Anticommutation bounds for the XYZ model on a 12-site fragment of the square lattice

With Pauli matrices X, Y, Z on 12 sites, H is the sum of
XᵢXⱼ + 2YᵢYⱼ − 3ZᵢZⱼ on i–j = 1–2, 2–3, 3–4, 3–7, 4–8, 5–6, 5–9, 6–7, 6–10, 7–8, 9–10, 10–11, 11–12
Bound its lowest eigenvalue E₀.

Bounds, including those on the stars' eigenvalues, are rounded outwards (lower ones down, upper ones up). Percentages come from the printed bounds.

The 39 terms alone give E₀ ≥ −13×1 − 13×2 − 13×3 = −78. If strings P anticommute in pairs, (Σ cP)² = Σ c². Split H into such groups, and add up their minima:
  X₁X₂ ≥ −1
  2Y₁Y₂ + X₂X₃ ≥ −√5
  −3Z₁Z₂ + 2Y₂Y₃ ≥ −√13
  −3Z₂Z₃ + X₃X₄ + 2Y₃Y₇ ≥ −√14
  2Y₃Y₄ + X₄X₈ ≥ −√5
  −3Z₃Z₄ + 2Y₄Y₈ ≥ −√13
  X₃X₇ + 2Y₆Y₇ − 3Z₇Z₈ ≥ −√14
  −3Z₃Z₇ + X₆X₇ + 2Y₇Y₈ ≥ −√14
  −3Z₄Z₈ + X₇X₈ ≥ −√10
  X₅X₆ − 3Z₅Z₉ ≥ −√10
  2Y₅Y₆ − 3Z₆Z₇ + X₆X₁₀ ≥ −√14
  −3Z₅Z₆ + X₅X₉ ≥ −√10
  2Y₅Y₉ − 3Z₉Z₁₀ ≥ −√13
  2Y₆Y₁₀ + X₉X₁₀ − 3Z₁₀Z₁₁ ≥ −√14
  −3Z₆Z₁₀ + 2Y₉Y₁₀ + X₁₀X₁₁ ≥ −√14
  2Y₁₀Y₁₁ − 3Z₁₁Z₁₂ ≥ −√13
  X₁₁X₁₂ ≥ −1
  2Y₁₁Y₁₂ ≥ −2
So E₀ ≥ −2×1 − 2×√5 − 4×√13 − 6×√14 − 3×√10 − 2 ≥ −54.832.

Halving some terms between two groups does better:
  X₁X₂ − 1.5Z₂Z₃ ≥ −√3.25
  2Y₁Y₂ − 1.5Z₂Z₃ ≥ −2.5
  −3Z₁Z₂ + Y₂Y₃ ≥ −√10
  X₂X₃ − 3Z₃Z₄ + 2Y₃Y₇ ≥ −√14
  Y₂Y₃ + X₃X₄ − 1.5Z₃Z₇ ≥ −√4.25
  2Y₃Y₄ − 3Z₄Z₈ ≥ −√13
  X₃X₇ − 1.5Z₆Z₇ + 2Y₇Y₈ ≥ −√7.25
  −1.5Z₃Z₇ + Y₆Y₇ + X₇X₈ ≥ −√4.25
  X₄X₈ − 1.5Z₇Z₈ ≥ −√3.25
  2Y₄Y₈ − 1.5Z₇Z₈ ≥ −2.5
  X₅X₆ − 1.5Z₆Z₇ + Y₆Y₁₀ ≥ −√4.25
  2Y₅Y₆ + X₆X₇ − 1.5Z₆Z₁₀ ≥ −√7.25
  −1.5Z₅Z₆ + 2Y₅Y₉ ≥ −2.5
  −1.5Z₅Z₆ + Y₆Y₇ + X₆X₁₀ ≥ −√4.25
  X₅X₉ − 1.5Z₉Z₁₀ ≥ −√3.25
  −3Z₅Z₉ + 2Y₉Y₁₀ ≥ −√13
  Y₆Y₁₀ − 1.5Z₉Z₁₀ + X₁₀X₁₁ ≥ −√4.25
  −1.5Z₆Z₁₀ + X₉X₁₀ + Y₁₀Y₁₁ ≥ −√4.25
  Y₁₀Y₁₁ − 3Z₁₁Z₁₂ ≥ −√10
  −1.5Z₁₀Z₁₁ + X₁₁X₁₂ ≥ −√3.25
  −1.5Z₁₀Z₁₁ + 2Y₁₁Y₁₂ ≥ −2.5
So E₀ ≥ −4×√3.25 − 4×2.5 − 2×√10 − √14 − 6×√4.25 − 2×√13 − 2×√7.25 ≥ −52.243.

Or split H into stars, each with half of each of one site's bonds. Their lowest eigenvalues are at least −2.001 for {1,12}, −3.202 for {2,4,5,8,9,11} and −4.733 for {3,6,7,10}, so E₀ ≥ −42.146.

From above, take a stabilizer state with Z₁Z₂ = Z₂Z₃ = Z₃Z₄ = Z₃Z₇ = Z₄Z₈ = Z₅Z₆ = Z₅Z₉ = Z₆Z₇ = Z₆Z₁₀ = Z₁₀Z₁₁ = Z₁₁Z₁₂ = +1. Then Z₇Z₈ = Z₃Z₄·Z₃Z₇·Z₄Z₈ = +1 and Z₉Z₁₀ = Z₅Z₆·Z₅Z₉·Z₆Z₁₀ = +1. The other 26 terms average 0, as each anticommutes with one of these (X₁X₂ with Z₂Z₃, Y₁Y₂ with Z₂Z₃, X₂X₃ with Z₁Z₂, Y₂Y₃ with Z₁Z₂, X₃X₄ with Z₂Z₃, Y₃Y₄ with Z₂Z₃, X₃X₇ with Z₂Z₃, Y₃Y₇ with Z₂Z₃, …). So E₀ ≤ −13×3 = −39.

A Lanczos vector on 4096 states certifies E₀ ≤ −40.12892. Relative to that upper bound, the groups are 30% off, the stars 5.0% and the stabilizer state 2.8%. A moment bound minimizes ⟨H⟩ requiring only ⟨O†O⟩ ≥ 0, for O in the span of 1 and:
  the 36 single Paulis (108 moments after symmetry): no gain over −78
  the 39 terms, knowing only which anticommute (Lovász): E₀ ≥ −51.675, 29% off
  the terms, with their true products (318 moments): E₀ ≥ −41.281, 2.9% off
  + all strings on a site or bond (744 moments, 0.2 s): E₀ ≥ −40.472, 0.85% off
  + products of touching terms (2997 moments, 10 s): E₀ ≥ −40.152, 0.058% off

Uncertified means of each type of term:
term | Lovász | last relaxation | a ground state
XX | −0.547 | 0.170 | 0.165
YY | −0.570 | −0.195 | −0.188
ZZ | 0.763 | 0.956 | 0.958